Anisotropic two-mode Rabi model: sixth level of a sector

A doublet (σz = ±1, σ₊ = σ₋† = |↑⟩⟨↓|) couples to untruncated oscillators a and b. In units of a's quantum,
H = a†a + b†b + 0.25σz + 0.6(abσ₊ + a†b†σ₋) + 0.2(a†b†σ₊ + abσ₋).
Enclose the sixth-lowest eigenvalue E among the states that H connects to |0,0,↓⟩ (no quanta in a, none in b).

Bounds are rounded outwards (lower ones down, upper ones up). Gaps come from the printed numbers.

abσ₊ annihilates |0,0,↓⟩, and a†b†σ₊ and a†b†σ₋ alternately generate |0,0,↓⟩, |1,1,↑⟩, |2,2,↓⟩, |3,3,↑⟩, |4,4,↓⟩, …. In this chain d(n) = ⟨n|H|n⟩ and β(n) = ⟨n−1|H|n⟩², counting sites from 0.
|2j,2j,↓⟩: d(2j) = 2j + 2j − 0.25 = 4j − 0.25, β(2j) = 0.36(2j)².
|2j+1,2j+1,↑⟩: d(2j+1) = (2j+1) + (2j+1) + 0.25 = 4j + 2.25, β(2j+1) = 0.04(2j+1)².
Thus d = −0.25, 2.25, 3.75, 6.25, 7.75, 10.25, 11.75, 14.25, … and β = 0, 0.04, 1.44, 0.36, 5.76, 1, 12.96, 1.96, ….

For any weight q > 0, a link can lower the energy by at most qψ(n)² + (β/q)ψ(n−1)², by a completed square. So H ≥ diag R, with R(n) = d(n) − q(n) − β(n+1)/q(n+1) and q(0) = 0. For the tail, q(2j) = 0.625(2j) and q(2j+1) = 0.32(2j+1) give
R(2j) = 4j − 0.25 − 0.625(2j) − 0.125(2j+1) = 2.5j − 0.375,
R(2j+1) = 4j + 2.25 − 0.32(2j+1) − 0.576(2j+2) = 2.208j + 0.778.
Beyond site 12, R(n) ≥ R(13) = 14.026 ≥ x = 9.498, so there the pivots of H − x, eliminated inwards by p(n) = d(n) − x − β(n+1)/p(n+1), are at least q(n). From q(13) = 4.16, rounding down:
p(12): 14.252 − 6.76/4.16 → 12.627
p(11): 12.752 − 51.84/12.627 → 8.646
p(10): 10.252 − 4.84/8.646 → 9.692
p(9): 8.752 − 36/9.692 → 5.037
p(8): 6.252 − 3.24/5.037 → 5.608
p(7): 4.752 − 23.04/5.608 → 0.643
p(6): 2.252 − 1.96/0.643 → −0.797
p(5): 0.752 + 12.96/0.797 → 17.012
p(4): −1.748 − 1/17.012 → −1.807
p(3): −3.248 + 5.76/1.807 → −0.061
p(2): −5.748 + 0.36/0.061 → 0.153
p(1): −7.248 − 1.44/0.153 → −16.66
p(0): −9.748 + 0.04/16.66 → −9.746
With five negative pivots, Sylvester's law of inertia allows at most five levels below x, so E ≥ 9.498.

Cutting the chain after site 12 can only raise each level (Ritz). At x = 9.5, rounding up:
p(12): 14.25 → 14.25
p(11): 12.75 − 51.84/14.25 → 9.113
p(10): 10.25 − 4.84/9.113 → 9.719
p(9): 8.75 − 36/9.719 → 5.046
p(8): 6.25 − 3.24/5.046 → 5.608
p(7): 4.75 − 23.04/5.608 → 0.642
p(6): 2.25 − 1.96/0.642 → −0.802
p(5): 0.75 + 12.96/0.802 → 16.91
p(4): −1.75 − 1/16.91 → −1.809
p(3): −3.25 + 5.76/1.809 → −0.065
p(2): −5.75 + 0.36/0.065 → −0.211
p(1): −7.25 + 1.44/0.211 → −0.425
p(0): −9.75 + 0.04/0.425 → −9.655
Six are negative, so E < 9.5.

Likewise, with more digits and enough sites to converge, for levels 1 to 7:
level | uncoupled | lower | upper
1 | −0.25 | −0.2686 | −0.2685
2 | 2.25 | 1.5779 | 1.5780
3 | 3.75 | 3.9981 | 3.9982
4 | 6.25 | 4.8088 | 4.8089
5 | 7.75 | 7.0735 | 7.0736
6 | 10.25 | 9.4995 | 9.4996
7 | 11.75 | 9.9927 | 9.9928
Levels 6 and 7 stay at least 0.493 apart.

Levels 5 to 7 have the mean spacing D ≈ 1.46. Each row is a separate certificate, whose pivots keep more digits than the worked ones.
last site kept | lower (pivots) | upper (chain cut there) | gap/D | time
5 | 7.12 (tail) | 10.82 | 2.5 | 4 ms
6 | 7.40 (tail) | 9.66 | 1.5 | 4 ms
8 | 9.42 | 9.55 | 0.089 | 3 ms
11 | 9.4979 | 9.5004 | 0.0017 | 4 ms
13 | 9.499502 | 9.499536 | 2.3e-5 | 5 ms
16 | 9.499525111 | 9.499525124 | 8.9e-9 | 5 ms
(tail): set by the least R further out.

The uncertified eigenvector's largest weights are 44% on |4,4,↓⟩, 25% on |3,3,↑⟩ and 15% on |7,7,↑⟩, with ⟨a†a⟩ ≈ 4.78, ⟨b†b⟩ ≈ 4.78 and ⟨σz⟩ ≈ −0.174.